Matching powers in a factorization for a sech-type well on the line

(a) A particle on the line has H = −d²/dx² + V with V = 4 sech²x − (9/4) sech⁴x − (17/4) sech⁶x − (5/4) sech⁸x − (1/4) sech¹⁰x (ħ²/2m = 1). E₀ is its lowest energy. Choose the factorization so as to cancel as much of V as possible. Does it give E₀ exactly?
(b) As in (a), with V = 4 sech²x + (27/4) sech⁴x − (41/4) sech⁶x − 2 sech⁸x − 4 sech¹⁰x.
(c) As in (a), with V = 4 sech²x + (51/4) sech⁴x − (57/4) sech⁶x − 9 sech¹⁰x.

Bounds are rounded outwards (lower ones down, upper ones up). Percentages come from the rounded numbers as printed.

(a) The ground state has no node, so work among even states. Put y = sech²x ∈ (0, 1], so that y′ = −2y tanh x, tanh²x = 1 − y and V = 4y − 9y²/4 − 17y³/4 − 5y⁴/4 − y⁵/4.

For real W(x), integrating ‖ψ′ + Wψ‖² by parts gives H = A†A + U, with A = d/dx + W and U = V + W′ − W². As A†A ≥ 0, E₀ ≥ inf U, and a number lies under U if the difference can be written with no negative term. Take W = (k + by + ay²) tanh x, and cancel the coefficients in U of
  y⁵: a² − 1/4 = 0, take a = 1/2
  y⁴: −a² + 2ab − 5/4 = b − 3/2 = 0, so b = 3/2
  y³: −2ab + 2ak + b² + 5a − 17/4 = k − 1 = 0, so k = 1

With W = (1 + 3y/2 + y²/2) tanh x,
  W′ = −2y + 5y²/2 + 5y³/2 and W² = 1 + 2y + y²/4 − 7y³/4 − 5y⁴/4 − y⁵/4
  U = −1
is constant. A annihilates χ = exp(−∫W), and W → 1 as x → ∞, so χ is normalizable. So E₀ = −1 exactly.

For comparison: take ψ = (1 + 2y)φ with φ = sech x, so that ψ′/φ = (−1 − 6y) tanh x. Averaging over the normalized φ², ⟨yⁿ⁺¹⟩/⟨yⁿ⟩ = 2(n + 1)/(2n + 3), so ⟨y⟩ = 2/3, ⟨y²⟩ = 8/15, ⟨y³⟩ = 16/35, ⟨y⁴⟩ = 128/315, ⟨y⁵⟩ = 256/693, ⟨y⁶⟩ = 1024/3003 and ⟨y⁷⟩ = 2048/6435. Then
  norm = ⟨1 + 4y + 4y²⟩ = 1 + 8/3 + 32/15 = 29/5
  kinetic = ⟨1 + 11y + 24y² − 36y³⟩ = 1 + 22/3 + 64/5 − 576/35 = 491/105
  potential = ⟨4y + 55y²/4 + 11y³/4 − 109y⁴/4 − 89y⁵/4 − 6y⁶ − y⁷⟩ = 8/3 + 22/3 + 44/35 − 3488/315 − 5696/693 − 2048/1001 − 2048/6435 = −36034/3465
and E₀ ≤ (491/105 − 36034/3465)/(29/5) = −2833/2871 < −0.9867. That is too high by 1.3% of the binding energy.

(b) Put y = sech²x ∈ (0, 1], so that y′ = −2y tanh x, tanh²x = 1 − y and V = 4y + 27y²/4 − 41y³/4 − 2y⁴ − 4y⁵.

Take W = (k + by + ay²) tanh x, and cancel the coefficients in U of
  y⁵: a² − 4 = 0, take a = 2
  y⁴: −a² + 2ab − 2 = 4b − 6 = 0, so b = 3/2
  y³: −2ab + 2ak + b² + 5a − 41/4 = 4k − 4 = 0, so k = 1

With W = (1 + 3y/2 + 2y²) tanh x,
  W′ = −2y − 7y²/2 + 10y³ and W² = 1 + 2y + 13y²/4 − y³/4 − 2y⁴ − 4y⁵
  U = −1
is constant. A annihilates χ = exp(−∫W), and W → 1 as x → ∞, so χ is normalizable. So E₀ = −1 exactly.

For comparison: take ψ = φ = (sech x)^(5/2), so that ψ′/φ = −(5/2) tanh x. Averaging over the normalized φ², ⟨yⁿ⁺¹⟩/⟨yⁿ⟩ = (2n + 5)/(2(n + 3)), so ⟨y⟩ = 5/6, ⟨y²⟩ = 35/48, ⟨y³⟩ = 21/32, ⟨y⁴⟩ = 77/128 and ⟨y⁵⟩ = 143/256. Then
  kinetic = ⟨25/4 − 25y/4⟩ = 25/4 − 125/24 = 25/24
  potential = ⟨4y + 27y²/4 − 41y³/4 − 2y⁴ − 4y⁵⟩ = 10/3 + 315/64 − 861/128 − 77/64 − 143/64 = −733/384
and E₀ ≤ 25/24 − 733/384 = −111/128 < −0.867. That is too high by 13% of the binding energy.

(c) Put y = sech²x ∈ (0, 1], so that y′ = −2y tanh x, tanh²x = 1 − y and V = 4y + 51y²/4 − 57y³/4 − 9y⁵.

Take W = (k + by + ay²) tanh x, and cancel the coefficients in U of
  y⁵: a² − 9 = 0, take a = 3
  y⁴: 2ab − a² = 6b − 9 = 0, so b = 3/2
  y³: −2ab + 2ak + b² + 5a − 57/4 = 6k − 6 = 0, so k = 1

With W = (1 + 3y/2 + 3y²) tanh x,
  W′ = −2y − 15y²/2 + 15y³ and W² = 1 + 2y + 21y²/4 + 3y³/4 − 9y⁵
  U = −1
is constant. A annihilates χ = exp(−∫W), and W → 1 as x → ∞, so χ is normalizable. So E₀ = −1 exactly.

For comparison: take ψ = φ = (sech x)^(7/2), so that ψ′/φ = −(7/2) tanh x. Averaging over the normalized φ², ⟨yⁿ⁺¹⟩/⟨yⁿ⟩ = (2n + 7)/(2(n + 4)), so ⟨y⟩ = 7/8, ⟨y²⟩ = 63/80, ⟨y³⟩ = 231/320 and ⟨y⁵⟩ = 1287/2048. Then
  kinetic = ⟨49/4 − 49y/4⟩ = 49/4 − 343/32 = 49/32
  potential = ⟨4y + 51y²/4 − 57y³/4 − 9y⁵⟩ = 7/2 + 3213/320 − 13167/1280 − 11583/2048 = −4919/2048
and E₀ ≤ 49/32 − 4919/2048 = −1783/2048 < −0.87. That is too high by 13% of the binding energy.